Certified bond orders and spin correlations of a C₁₂H₁₂ non-Kekulé diradical with one square in the Hubbard model

The molecule is C₁₂H₁₂, with the SMILES [CH2]C(=C)C=C1C=C(C([CH2])=C)C1=C. Its 12 carbons, numbered in that order, have one π orbital each, and the 12 bonds are 1–2–3, 4–5–6–7–8–9, 11–12, 2–4, 5–11, 7–11 and 8–10. The Hamiltonian is H = −t Σ hᵢⱼ + U Σ nᵢ↑nᵢ↓, where hᵢⱼ = Σσ (c†ᵢσ cⱼσ + h.c.) hops along a bond. Here t = 1 and U = 3, so energies are in units of t.

Consider the lowest state of this finite lattice model with 12 π electrons and total spin S = Sᶻ = 0, or the equal mixture if there are several. We bound its expectation values of 12 local operators X, such as h₁₁,₁₂, n₁↑n₁↓ and S₁₁·S₁₂. A bond's order is ⟨hᵢⱼ⟩/2.

Bounds are rounded outwards (lower ones down, upper ones up). Ratios and percentages come from the printed numbers.

The Hückel levels are ±2.419, ±1.815, ±1.466, ±0.721, ±0.431 and 0 (twice), so 12 free electrons leave an open shell, with two in the two orbitals at 0. A Lanczos vector of spin 0 over 853,776 determinants shows that the lowest singlet has ⟨H⟩ ≤ −7.6102, against −6.7013 for the best determinant found, a correlation energy of 0.9089. So that singlet's ⟨X⟩ lies between the least and greatest values over all moments that obey its ceiling on ⟨H⟩, make ⟨A†B⟩ a positive semidefinite matrix, and have ⟨A†Z⟩ = 0 for Z = Σnᵢ − 12 and the total Sᶻ and S⁺. They are also invariant under spin rotations, particle–hole conjugation and the four permutations of the atoms that preserve H. A and B run over 1, cᵢσ, nᵢ, nᵢ↑nᵢ↓, cᵢ↑cᵢ↓ and the spins Sᵢ and the families below, together with adjoints, spin-rotated images and i ↔ j.

level | added | moments | ⟨H⟩ ≥ | room under the ceiling | room/correlation energy | seconds for all X
1 | nᵢ↓cᵢ↑ on the 12 atoms | 290 | −8.5972 | 0.9870 | 109% | 2.4
2 | Sᶻᵢcⱼ↑ + S⁻ᵢcⱼ↓ on the 12 bonds | 533 | −8.0128 | 0.4026 | 44% | 4.6
3 | Sᶻᵢcₖ↑ + S⁻ᵢcₖ↓ on the 15 pairs i, k two bonds apart; nᵢcⱼ↑ on the 12 bonds; c†ᵢσ cⱼσ′ and cᵢσ cⱼσ′ on the 12 bonds | 1815 | −7.7592 | 0.1490 | 16% | 78
4 | stationarity conditions, ⟨[H, A†B]⟩ = 0, true of any eigenstate, for A and B of the form cᵢ↑ or nᵢ↓cᵢ↑ | 1865 | −7.7564 | 0.1462 | 16% | 87

Each end of each interval on ⟨X⟩ has its own verified certificate.

X | level 1 | level 2 | level 3 | level 4 | symmetry-averaged trial state
h₁₂ | [0.21, 1.42] | [0.54, 1.37] | [0.736, 1.281] | [0.854, 1.173] | 1.081
h₂₄ | [−0.43, 1.82] | [0.03, 1.56] | [0.338, 1.319] | [0.467, 1.166] | 0.772
h₄₅ | [−0.32, 1.95] | [0.37, 1.80] | [0.741, 1.641] | [0.859, 1.522] | 1.286
h₅₆ | [−0.55, 1.89] | [−0.05, 1.61] | [0.291, 1.327] | [0.428, 1.204] | 0.792
h₅,₁₁ | [−0.61, 1.73] | [−0.16, 1.39] | [0.139, 1.091] | [0.309, 0.944] | 0.593
h₁₁,₁₂ | [−0.20, 2.00] | [0.48, 1.91] | [0.880, 1.772] | [1.058, 1.565] | 1.430
h₁₁,₁₂ − h₅,₁₁ | [−1.42, 2.22] | [−0.56, 1.80] | [−0.003, 1.458] | [0.235, 1.186] | 0.837
n₁↑n₁↓ | [0.00, 0.24] | [0.015, 0.163] | [0.033, 0.129] | [0.054, 0.106] | 0.076
n₂↑n₂↓ | [0.01, 0.41] | [0.05, 0.28] | [0.086, 0.224] | [0.132, 0.192] | 0.152
S₁·S₃ | [−0.75, 0.75] | [−0.62, 0.73] | [−0.250, 0.219] | [−0.239, 0.201] | 0.179
S₅·S₁₁ | [−0.72, 0.72] | [−0.48, 0.16] | [−0.303, 0.085] | [−0.287, 0.078] | −0.079
S₁₁·S₁₂ | [−0.75, 0.75] | [−0.68, −0.05] | [−0.606, −0.253] | [−0.530, −0.291] | −0.471

Level 4 proves that bond 11–12 has a higher order than 5–11. No level proves that the spins on atoms 1 and 3 are ferromagnetically correlated, as in the trial state. Subtracting level 4's intervals of h₁₁,₁₂ and h₅,₁₁ would give [0.114, 1.256], 1.20 times as wide as bounding the difference itself. Stationarity narrows the intervals by 6% for S₅·S₁₁ up to 57% for n₂↑n₂↓.

A worse trial state raises the ceiling. At level 3 the interval for h₅,₁₁ then grows like this:

ceiling raised by | room | interval | width/√room
0 | 0.1490 | [0.139, 1.091] | 2.5
0.1 | 0.2490 | [0.002, 1.225] | 2.5
0.4 | 0.5490 | [−0.292, 1.495] | 2.4
2 | 2.1490 | [−1.178, 1.990] | 2.2

From the first row to the third, the width goes as the room to the power 0.48, near the ½ expected if the least energy at fixed ⟨X⟩ is quadratic in ⟨X⟩.